Testing eight moments of four fermion modes

The c are fermion operators, and n = c†c. Does any state have these means?
  (a) ⟨n₁⟩ = 0.7, ⟨n₄⟩ = 0.4, ⟨n₁n₃⟩ = 0.45, ⟨n₂n₄⟩ = 0.05, ⟨c†₁c₃⟩ = 0.2, ⟨c†₂c₄⟩ = 0, ⟨n₄c†₁c₃⟩ = −0.1, ⟨c†₁c†₂c₄c₃⟩ = −0.2
  (b) ⟨n₁⟩ = 0.85, ⟨n₄⟩ = 0.1, ⟨n₁n₃⟩ = 0.8, ⟨n₂n₄⟩ = 0.05, ⟨c†₁c₃⟩ = 0.05, ⟨c†₂c₄⟩ = 0.15, ⟨n₄c†₁c₃⟩ = 0, ⟨c†₁c†₂c₄c₃⟩ = −0.05
  (c) ⟨n₁⟩ = 0.3, ⟨n₄⟩ = 0.7, ⟨n₁n₃⟩ = 0.2, ⟨n₂n₄⟩ = 0.2, ⟨c†₁c₃⟩ = 0.1, ⟨c†₂c₄⟩ = 0.1, ⟨n₄c†₁c₃⟩ = 0.25, ⟨c†₁c†₂c₄c₃⟩ = −0.15
  (d) ⟨n₁⟩ = 0.9, ⟨n₄⟩ = 0.3, ⟨n₁n₃⟩ = 0.05, ⟨n₂n₄⟩ = 0.25, ⟨c†₁c₃⟩ = 0, ⟨c†₂c₄⟩ = 0.2, ⟨n₄c†₁c₃⟩ = 0, ⟨c†₁c†₂c₄c₃⟩ = 0.1

(a) For A = x₁ + x₂·c†₂c₄ + x₃·c†₃c₁ + x₄·n₄ with real x, every state has ⟨A†A⟩ = xᵀMx ≥ 0 (the G condition). Here Mᵢⱼ is the real part of ⟨Oᵢ†Oⱼ⟩, for the operators O in A. The given means are real, so the adjoint of each operator has the same mean:
  M₁₁ = 1; M₁₂ = ⟨c†₂c₄⟩; M₁₃ = ⟨c†₁c₃⟩; M₁₄ = ⟨n₄⟩
  M₂₂ = ⟨n₄⟩ − ⟨n₂n₄⟩; M₂₃ = ⟨c†₁c†₂c₄c₃⟩; M₂₄ = 0
  M₃₃ = ⟨n₁⟩ − ⟨n₁n₃⟩; M₃₄ = ⟨n₄c†₁c₃⟩
  M₄₄ = ⟨n₄⟩
With the given numbers, M = [[1, 0, 0.2, 0.4], [0, 0.35, −0.2, 0], [0.2, −0.2, 0.25, −0.1], [0.4, 0, −0.1, 0.4]]. No principal 2 × 2 minor is negative. Completing squares,
  20xᵀMx = (1/7)(7x₂ − 4x₃)² + (1/2)(4x₁ − x₃ + 4x₄)² + 3(2x₁ + x₃)² − (11/14)x₃².

The squared forms are independent, so a negative coefficient makes xᵀMx negative for some x, and no state has these means. For example, A = 1 − n₄ − c†₂c₄ − 2c†₃c₁ demands 1 + 4⟨n₁⟩ − 4⟨c†₁c₃⟩ − 2⟨c†₂c₄⟩ − 4⟨n₁n₃⟩ − ⟨n₂n₄⟩ + 4⟨n₄c†₁c₃⟩ + 4⟨c†₁c†₂c₄c₃⟩ ≥ 0, but 1 + 4·0.7 − 4·0.2 − 4·0.45 − 0.05 + 4·(−0.1) + 4·(−0.2) = −0.05.

(b) With the given numbers, M = [[1, 0.15, 0.05, 0.1], [0.15, 0.05, −0.05, 0], [0.05, −0.05, 0.05, 0], [0.1, 0, 0, 0.1]]. Completing squares,
  20xᵀMx = 2(x₁ + x₄)² + (3x₁ + x₂ − x₃)² + (1/9)(9x₁ + 4x₃)² − (16/9)x₃².

No state has these means: A = 1 − n₄ − 3c†₂c₄ − 2c†₃c₁ demands 1 + 4⟨n₁⟩ + 8⟨n₄⟩ − 4⟨c†₁c₃⟩ − 6⟨c†₂c₄⟩ − 4⟨n₁n₃⟩ − 9⟨n₂n₄⟩ + 4⟨n₄c†₁c₃⟩ + 12⟨c†₁c†₂c₄c₃⟩ ≥ 0, but 1 + 4·0.85 + 8·0.1 − 4·0.05 − 6·0.15 − 4·0.8 − 9·0.05 + 12·(−0.05) = −0.15.

(c) With the given numbers, M = [[1, 0.1, 0.1, 0.7], [0.1, 0.5, −0.15, 0], [0.1, −0.15, 0.1, 0.25], [0.7, 0, 0.25, 0.7]]. Completing squares,
  20xᵀMx = (1/10)(2x₁ + 10x₂ − 3x₃)² + (1/110)(26x₁ + 11x₃ + 50x₄)² + (4/407)(37x₁ + 6x₄)² − (336/37)x₄².

No state has these means: A = 1 − 2n₄ + c†₂c₄ + 3c†₃c₁ demands 1 + 9⟨n₁⟩ + ⟨n₄⟩ + 6⟨c†₁c₃⟩ + 2⟨c†₂c₄⟩ − 9⟨n₁n₃⟩ − ⟨n₂n₄⟩ − 12⟨n₄c†₁c₃⟩ + 6⟨c†₁c†₂c₄c₃⟩ ≥ 0, but 1 + 9·0.3 + 0.7 + 6·0.1 + 2·0.1 − 9·0.2 − 0.2 − 12·0.25 + 6·(−0.15) = −0.7.

(d) With the given numbers, M = [[1, 0.2, 0, 0.3], [0.2, 0.05, 0.1, 0], [0, 0.1, 0.85, 0], [0.3, 0, 0, 0.3]]. Completing squares,
  20xᵀMx = 6(x₁ + x₄)² + (2/7)(7x₁ + 2x₂)² + (1/17)(2x₂ + 17x₃)² − (45/119)x₂².

No state has these means: A = 1 − n₄ − 3c†₂c₄ demands 1 + 8⟨n₄⟩ − 6⟨c†₂c₄⟩ − 9⟨n₂n₄⟩ ≥ 0, but 1 + 8·0.3 − 6·0.2 − 9·0.25 = −0.05.